Ising model on the maple-leaf lattice, with J₁, J₁′, J₁″, J₂, J₂″ and J₃″

The infinite maple-leaf lattice consists of the integer points (x, y) with x + 3y not divisible by 7, with metric R² = x² + xy + y². Each site has a spin σ = ±1, and H = Σ J σᵢσⱼ, counting each pair once, with couplings labelled by symmetry class.

class | R² | example | pairs per site
1 | 1 | (1,0) to (2,0) | 1
1′ | 1 | (1,0) to (0,1) | 1
1″ | 1 | (0,1) to (1,1) | 1/2
2 | 3 | (−1,0) to (0,1) | 1
2″ | 3 | (1,0) to (0,2) | 1/2
3″ | 4 | (−1,0) to (1,0), no site at its midpoint | 1/2

Bound the ground-state energy per site, E₀, for (J₁, J₁′, J₁″, J₂, J₂″, J₃″) = (20, 9, −14, 2, 1, 4), (6, −1, −4, −1, 2, 1), (6, −1, 1, 1, −1, 1), (3, −2, −2, 1, 1, 1) and (4, 4, −3, 2, 1, 1).

With spatial averages C = ⟨σᵢσⱼ⟩, the energy per site is E = J₁C₁ + J₁′C₁′ + (1/2)J₁″C₁″ + J₂C₂ + (1/2)J₂″C₂″ + (1/2)J₃″C₃″. An inequality that holds in every state of a small cluster can be averaged over all the cluster's symmetry images. That makes it a linear constraint on these moments in any configuration, periodic or not. Below, a, b, c, … are the values on a cluster's sites, in order, and brackets give the classes of their pairs. Each step adds a constraint that the last optimum violates, and minimizes E again. The steps were picked from a wider search, with the final certificate known.

For (20, 9, −14, 2, 1, 4), E = 20C₁ + 9C₁′ − 7C₁″ + 2C₂ + (1/2)C₂″ + 2C₃″. Term by term, E ≥ −81/2 at the moments (C₁, C₁′, C₁″, C₂, C₂″, C₃″) = (−1, −1, 1, −1, −1, −1).
On the equilateral triangle a (1,0), b (2,0), c (1,1) [all pairs in class 1], ⟨(a+b+c)²⟩ = 3 + 6C₁ ≥ 1, as the sum is odd, so L₁ = 1 + 3C₁ ≥ 0. It was −2 at the last optimum; now linear programming gives E ≥ −163/6 at (−1/3, −1, 1, −1, −1, −1).
On the equilateral triangle a (1,0), b (0,1), c (1,1) [ac in class 1; ab in 1′; bc in 1″], (a+b−c)² ≥ 1 gives L₂ = 1 − C₁ + C₁′ − C₁″ ≥ 0. It was −2/3; now E ≥ −45/2 at (−1/3, −1, 1/3, −1, −1, −1).
On (0,−1), (1,0), (0,1) [bc in 1′; ab in 2; ac in 3″], (a+b+c)² ≥ 1 gives L₃ = 1 + C₁′ + C₂ + C₃″ ≥ 0. It was −2; now E ≥ −37/2 at (−1/3, −1, 1/3, −1, −1, 1).
On (1,0), (0,1), (0,2) [bc in 1; ab in 1′; ac in 2″], (a+b+c)² ≥ 1 gives L₄ = 1 + C₁ + C₁′ + C₂″ ≥ 0. It was −4/3; now E ≥ −109/6 at (−1/3, −1/3, 1, −1, −1/3, 1/3).
The certificate is E + 109/6 = (26/3)L₁ + (13/2)L₂ + 2L₃ + (1/2)L₄ + (1/2)(1 − C₁″), in which no term is negative. From above, a search of periodic cells suggests σ = −1 only at (1,−1), (−1,0), (3,0), (4,0), (0,1), (1,1), (5,1), (0,2), (3,2), (0,3), (0,4), (0,5), with periods (6,−2), (2,4) (24-site cell). Per cell 16 of 24, 16 of 24, 0 of 12, 8 of 24, 8 of 12 and 12 of 12 pairs are antiparallel, and the moments are (−1/3, −1/3, 1, 1/3, −1/3, −1), so E₀ = −109/6.
Relative to the ordering energy (a uniformly random configuration’s energy minus this one’s), 109/6, the gap went 123%, 50%, 24%, 1.8%, 0, and dropping one constraint reopens it to 95% (L₁), 24% (L₂), 20% (L₃) or 1.8% (L₄). The simpler choice of σ = −1 only where 2x − y ≡ 1, 2, 5, 6, 10, 11 mod 14 (12-site cell) has moments (−1/3, −1, 1/3, 1, 1/3, −1), so the certificate's nonzero term is 1 − C₁″ = 2/3, and it lies (1/2)·(2/3) = 1/3 above the lower bound.

For (6, −1, −4, −1, 2, 1), E = 6C₁ − C₁′ − 2C₁″ − C₂ + C₂″ + (1/2)C₃″. With L₁ to L₄, E ≥ −15/2 at (−1/3, 1, 1, 1, −1, −1).
On the sites of L₂, (a−b+c)² ≥ 1 gives L₅ = 1 + C₁ − C₁′ − C₁″ ≥ 0. It was −4/3; now E ≥ −11/2 at (−1/3, 1/3, 1/3, 1, −1, −1).
On the sites of L₃, (a−b+c)² ≥ 1 gives L₆ = 1 − C₁′ − C₂ + C₃″ ≥ 0. It was −4/3; now E ≥ −31/6 at (−1/3, −1/3, 1, 1, −1/3, −1/3).
The certificate is E + 31/6 = (7/6)L₁ + L₄ + (3/2)L₅ + (1/2)L₆ + (1/2)(1 − C₁″) + (1/2)(1 − C₂). Take σ = +1 only where x − 4y ≡ 1, 3, 4, 6, 12, 16 mod 21 (18-site cell). Per cell 12 of 18, 12 of 18, 0 of 9, 0 of 18, 6 of 9 and 6 of 9 pairs are antiparallel, which matches the optimum, so E₀ = −31/6.
Relative to the ordering energy, 31/6, the gap went 45%, 6.5%, 0, and dropping one constraint reopens it to 45% (L₁), 13% (L₄), 26% (L₅) or 6.5% (L₆). For general couplings the multipliers are (2J₁ + 2J₁′ − 2J₂″ + J₃″)/6 on L₁, J₂″/2 on L₄, (J₂″ − 2J₁′ − J₃″)/2 on L₅, J₃″/2 on L₆, (2J₁′ − J₁″ − J₂″ + J₃″)/2 on (1 − C₁″) and (−2J₂ − J₃″)/2 on (1 − C₂). Varying J₃″ alone, the proof holds for 0 ≤ J₃″ ≤ 2. Below 0 the structure is beaten by σ = −1 only where x − 4y ≡ 1, 2, 3, 4, 6, 8, 11, 12, 16 mod 21 (18-site cell), with moments (−1/3, 1/3, 1/3, 1, −1, 1/3). Above 2 it is beaten by σ = −1 only at (1,−1), (−1,0), (3,0), (4,0), (0,1), (1,1), (5,1), (0,2), (3,2), (0,3), (0,4), (0,5), with periods (6,−2), (2,4) (24-site cell), with moments (−1/3, −1/3, 1, 1/3, −1/3, −1).

For (6, −1, 1, 1, −1, 1), E = 6C₁ − C₁′ + (1/2)C₁″ + C₂ − (1/2)C₂″ + (1/2)C₃″. With L₁ to L₆, E ≥ −11/2 at (−1/3, 1, −1, −1, 1, −1).
On (1,0), (−1,1), (0,1) [ac, bc in 1′; ab in 2], (a+b−c)² ≥ 1 gives L₇ = 1 − 2C₁′ + C₂ ≥ 0. It was −2; now E ≥ −25/6 at (−1/3, 1/3, −1, −1/3, 1, −1).
On the sites of L₄, (b+c−a)² ≥ 1 gives L₈ = 1 + C₁ − C₁′ − C₂″ ≥ 0. It was −2/3; now E ≥ −23/6 at (−1/3, 1/3, −1, −1/3, 1/3, −1).
On a (1,−1), b (1,0), c (2,0), d (−1,1), e (0,1), f (1,1), g (0,2), add these lines, whose means follow the arrows:
  2cf + bc + eg → 4C₁
  −(ab + be) → −2C₁′
  3ef → 3C₁″
  2ae → 2C₂
  −(ac + bg) → −2C₂″
  ad → C₃″
  ce − dg → 0, in a further class 2′, with R² = 3
  af − cg → 0, in a further class 3, with R² = 4
Over 2⁷ states the least sum is −6, so L₉ = 6 + 4C₁ − 2C₁′ + 3C₁″ + 2C₂ − 2C₂″ + C₃″ ≥ 0. It was −4/3; now E ≥ −65/18 at (−1/3, 1/3, −5/9, −1/3, 1/3, −1).
The certificate is E + 65/18 = (31/18)L₁ + (5/18)L₃ + (7/18)L₇ + (1/6)L₈ + (1/6)L₉ + (1/18)(1 + C₃″). Take σ = −1 only where 4x + 5y ≡ 1, 2, 3, 5, 8, 13, 16, 18, 19, 20, 25, 27, 30, 31, 32, 33, 36, 38 mod 42 (36-site cell). Per cell 24 of 36, 12 of 36, 14 of 18, 24 of 36, 6 of 18 and 18 of 18 pairs are antiparallel, which matches the optimum, so E₀ = −65/18.
Relative to the ordering energy, 65/18, the gap went 52%, 15%, 6.2%, 0, and dropping one constraint reopens it to 94% (L₁), 7.7% (L₃), 20% (L₇), 3.1% (L₈) or 6.2% (L₉). For general couplings the multipliers are (6J₁ − 2J₁″ + 3J₂″)/18 on L₁, (6J₁′ − 4J₁″ + 12J₂ − 3J₂″)/18 on L₃, (6J₂ + 3J₂″ − 6J₁′ − 2J₁″)/18 on L₇, (−2J₁″ − 3J₂″)/6 on L₈, J₁″/6 on L₉ and (J₁″ + 3J₂″ + 9J₃″ − 6J₁′ − 12J₂)/18 on (1 + C₃″). Varying J₃″ alone, the proof holds for J₃″ ≥ 8/9.

For (3, −2, −2, 1, 1, 1), E = 3C₁ − 2C₁′ − C₁″ + C₂ + (1/2)C₂″ + (1/2)C₃″. With L₁ to L₉, E ≥ −10/3 at (−1/3, 1/3, 1/3, −1/3, −1, −1).
On a (1,0), b (2,0), c (0,1), d (1,1), e (2,1), f (−1,2), g (0,2), k (0,3), add:
  ab + bd + cf + cg → 4C₁
  −(de + dg) → −2C₁′
  −(be + cd) → −2C₁″
  dk + eg → 2C₂
  2fk + ag → 3C₂″
  ek → C₃″
  df − bc → 0, in class 2′
Over 2⁸ states the least sum is −6, so L₁₀ = 6 + 4C₁ − 2C₁′ − 2C₁″ + 2C₂ + 3C₂″ + C₃″ ≥ 0. It was −4/3; now E ≥ −28/9 at (−1/3, 1/3, 1/3, −1/3, −5/9, −1).
The certificate is E + 28/9 = (5/9)L₁ + (1/9)L₃ + (2/3)L₅ + (5/9)L₇ + (1/6)L₁₀ + (2/9)(1 + C₃″). Take σ = −1 only where 4x + 5y ≡ 1, 2, 3, 4, 5, 6, 9, 13, 16, 17, 18, 20, 29, 31, 32, 33, 36, 40 mod 42 (36-site cell). Per cell 24 of 36, 12 of 36, 6 of 18, 24 of 36, 14 of 18 and 18 of 18 pairs are antiparallel, which matches the optimum, so E₀ = −28/9.
Relative to the ordering energy, 28/9, the gap went 7.1%, 0, and dropping one constraint reopens it to 29% (L₁), 3.6% (L₃), 14% (L₅), 29% (L₇) or 7.1% (L₁₀). As C₁″ = 1/3 + (1/3)L₁ − (1/3)L₃ − L₅ + (1/3)L₇ + (1/3)(1 + C₃″), any configuration within ε of E₀ has 1/3 − 3ε ≤ C₁″ ≤ 1/3 + (3/2)ε.

For (4, 4, −3, 2, 1, 1), E = 4C₁ + 4C₁′ − (3/2)C₁″ + 2C₂ + (1/2)C₂″ + (1/2)C₃″. With L₁ to L₁₀, E ≥ −43/6 at (−1/3, −1, 1/3, −1, 1/3, 1).
On the sites of L₇, (a+b+c)² ≥ 1 gives L₁₁ = 1 + 2C₁′ + C₂ ≥ 0. It was −2; now E ≥ −31/6 at (−1/3, −1/3, 1, −1/3, −1/3, −1/3).
On a (0,−1), b (−1,0), c (1,0), d (−1,1), e (0,1) [ab, bd, ce, de in 1′; ac, ad, be, cd in 2; ae, bc in 3″], ⟨(a+b+c+d+e)²⟩ = 5 + 8C₁′ + 8C₂ + 4C₃″ ≥ 1, so L₁₂ = 1 + 2C₁′ + 2C₂ + C₃″ ≥ 0. It was −2/3; now E ≥ −29/6 at (−1/3, −1/3, 1, −1/3, −1/3, 1/3).
On a (1,−1), b (−1,0), c (1,0), d (2,0), e (−1,1), f (0,1), g (1,1), k (0,2), add:
  3dg + 2(cd + fk) → 7C₁
  2cf + ac + ef → 4C₁′
  −5fg → −5C₁″
  3af + ab + ce → 5C₂
  2ck + ad → 3C₂″
  ek − df → 0, in class 2′
  2dk − 2ag → 0, in class 3
  de − bk → 0, in a further class 4″, with R² = 7
Over 2⁸ states the least sum is −10, so L₁₃ = 10 + 7C₁ + 4C₁′ − 5C₁″ + 5C₂ + 3C₂″ ≥ 0. It was −4/3; now E ≥ −199/42 at (−1/3, −3/7, 19/21, −1/7, −5/21, 1/7).
The certificate is E + 199/42 = (61/42)L₁ + (8/7)L₂ + (2/7)L₄ + (9/14)L₁₁ + (1/2)L₁₂ + (1/14)L₁₃. Take σ = +1 only at (1,−7), (2,−6), (0,−4), (1,−4), (2,−4), (0,−3), (4,−3), (2,−2), (3,−2), (4,−2), (−1,−1), (0,−1), (5,−1), (−1,0), (2,0), (5,0), (−4,1), (−2,1), (0,1), (1,1), (3,1), (−4,2), (0,2), (2,2), (3,2), (−4,3), (−3,3), (−1,3), (3,3), (4,3), (−2,4), (−1,4), (1,4), (3,4), (0,5), (−1,6), (0,6), (1,7), with periods (6,5), (−5,11) (78-site cell). Per cell 52 of 78, 56 of 78, 2 of 39, 44 of 78, 24 of 39 and 16 of 39 pairs are antiparallel, and the moments are (−1/3, −17/39, 35/39, −5/39, −3/13, 7/39), so −199/42 ≤ E₀ ≤ −367/78. The gap, (1/2)·(2/39) + (1/14)·(4/39) = 3/91, comes from L₁₂ = 2/39 and L₁₃ = 4/39. The search did not close it.
Relative to the ordering energy, 367/78, the gap went 52%, 9.8%, 2.7%, 0.70%, and dropping one constraint widens it to 59% (L₁), 9.8% (L₂), 6.6% (L₄), 9.8% (L₁₁), 6.8% (L₁₂) or 2.7% (L₁₃). The simpler choice of σ = −1 only where 8x + 3y ≡ 1, 2, 4, 6, 8, 13, 15, 16, 19, 20, 22, 27, 29, 31, 33, 34, 38, 39, 43, 45, 46, 48, 52, 53 mod 56 (48-site cell) has moments (−1/3, −1/2, 5/6, 0, −1/6, 0), so the certificate's nonzero term is L₁₃ = 1, and it lies (1/14)·1 = 1/14 above the lower bound.

The searches whose results were kept took 0.6 s.